Where are the electrons of the arsenic atom?

The arsenic atom has 33 electrons and a fixed nucleus, with H = Σᵢ(−½∇ᵢ² − 33/rᵢ) + W (continuum, nonrelativistic, atomic units), where W sums 1/rᵢⱼ over 528 pairs. Let n count the electrons within R of the nucleus. Bound ⟨n⟩ in an exact ground state, of energy E, for R = 0.066, 0.27, 1.3 and 3 bohr.

Bounds are rounded outwards (lower ones down, upper ones up). The gap and percentages come from the printed numbers.

The Hartree–Fock determinant [Ar] 3d¹⁰ 4s² 4p³ ⁴S° gives E ≤ −2234.2. So for any number t, a lower bound L on H + tn gives, in the ground state, t⟨n⟩ ≥ L − E ≥ L + 2234.2. Smearing the 33 electrons to Gaussians of width s lowers their repulsion, and their difference from a screening charge (charges q shaped like exp(−r²/a²)) has a positive Coulomb energy. Dropping that square gives Onsager's inequality W ≥ Σᵢu(rᵢ) − D, with u(r) = maxₛ[Σq erf(r/√(a² + s²))/r − 1/(√(2π)s)] and D = ΣΣqq′/√(π(a² + a′²)). That leaves independent electrons, whose lowest levels we add up. At t = 0, (q, a) = (1.9, 0.048), (6.8, 0.15), (16.8, 0.49), (7.2, 1.5) gives D ≤ 947.27 (the unrounded sum of self-energies near 30.0, 123, 230, 13.8 and cross terms near 92.6, 73.2, 10.3, 252, 36.6, 86.5). At a few radii, with one term for each Gaussian and the smeared electron's self-energy last, adding the terms as rounded:

r | best s | u(r) | screened charge 33 − ru
0.03 | 0.034 | 34 + 49 + 39 + 5 − 12 = 115 | 29.6
0.1 | 0.056 | 18.0 + 42.4 + 37.9 + 5.4 − 7.1 = 96.6 | 23.3
0.3 | 0.12 | 6.3 + 22.1 + 33.6 + 5.3 − 3.3 = 64.0 | 13.8
1 | 0.37 | 1.90 + 6.80 + 16.44 + 4.61 − 1.08 = 28.67 | 4.3
3 | 1.3 | 0.63 + 2.26 + 5.59 + 2.32 − 0.31 = 10.49 | 1.5

Lower bounds on the filled levels of −½∇² − 33/r + u are 1s² −433.87, 2s² −55.94, 2p⁶ −50.76, 3s² −7.76, 3p⁶ −5.89, 3d¹⁰ −2.45, 4s² −0.84, 4p³ −0.46, so E ≥ −1362.60 − 947.27 ≥ −2309.9. That gap, 75.7 or 3.4% of the upper bound's size, gets divided by t, so t can't be small, while a large t distorts the atom.

The term tn is a barrier of radius R for t > 0, which bounds the count from below, and a well for t < 0, which bounds it from above. The screening is refitted each time. The table has the best t tried from a round series, and, if that gives information, a smaller and a larger one.

R | t | L | count
0.066 | 150 | −2024.1 | ≥ 1.4
0.066 | 300 | −1780.5 | ≥ 1.5
0.066 | 700 | −1431.4 | ≥ 1.1
0.066 | −100 | −2525.0 | ≤ 3.0
0.066 | −200 | −2765.4 | ≤ 2.7
0.066 | −500 | −3733.2 | ≤ 3.0
0.27 | 20 | −2115.8 | ≥ 5.9
0.27 | 50 | −1858.1 | ≥ 7.5
0.27 | 100 | −1588.3 | ≥ 6.4
0.27 | −20 | −2523.4 | ≤ 14.5
0.27 | −50 | −2905.6 | ≤ 13.5
0.27 | −100 | −3736.7 | ≤ 15.1
1.3 | 7 | −2126.8 | ≥ 15.3
1.3 | 15 | −1968.5 | ≥ 17.7
1.3 | 30 | −1776.1 | ≥ 15.2
1.3 | −300 | −12168.3 | ≤ 33.2 (no information)
3 | 7 | −2114.2 | ≥ 17.1
3 | 15 | −1941.7 | ≥ 19.5
3 | 30 | −1714.9 | ≥ 17.3
3 | −300 | −12209.0 | ≤ 33.3 (no information)

For the barrier of height 300 and radius 0.066, (q, a) = (1.6, 0.059), (7.2, 0.17), (17.1, 0.51), (6.8, 1.6) gives D ≤ 890.16 and, per electron, the lower bounds 1s² −232.35, 2p⁶ −44.76, 2s² −41.30, 3s² −5.76, 3p⁶ −5.09, 3d¹⁰ −2.98, 4s² −0.66, 4p³ −0.43, so H + tn ≥ −890.33 − 890.16 ≥ −1780.5. Hence ⟨n⟩ ≥ (−1780.5 + 2234.2)/300 ≥ 1.5.

For the well of depth 200 and radius 0.066, (q, a) = (2.3, 0.046), (6.3, 0.13), (16.2, 0.46), (8.1, 1.4) gives D ≤ 1020.85 and, per electron, the lower bounds 1s² −589.46, 2p⁶ −61.03, 2s² −59.93, 3s² −8.05, 3p⁶ −7.10, 3d¹⁰ −1.80, 4s² −0.76, 4p³ −0.44, so H + tn ≥ −1744.50 − 1020.85 ≥ −2765.4. Hence ⟨n⟩ ≤ (−2765.4 + 2234.2)/(−200) ≤ 2.7.

Taking the best rows, and that the count lies between 0 and 33:

R | subshells with ⟨r⟩ < R | determinant's count | certified count | enclosed charge 33 − ⟨n⟩
0.066 | 1s | 2.0 | 1.5 to 2.7 | 30.3 to 31.5
0.27 | 1s 2s 2p | 9.9 | 7.5 to 13.5 | 19.5 to 25.5
1.3 | 1s 2s 2p 3s 3p 3d | 27.9 | 17.7 to 33.0 | 0.0 to 15.3
3 | 1s 2s 2p 3s 3p 3d 4s 4p | 32.0 | 19.5 to 33.0 | 0.0 to 13.5

The intervals span 60%, 61%, 55% and 42% of the determinant's counts. On average at most 13.5 electrons lie beyond 3 bohr.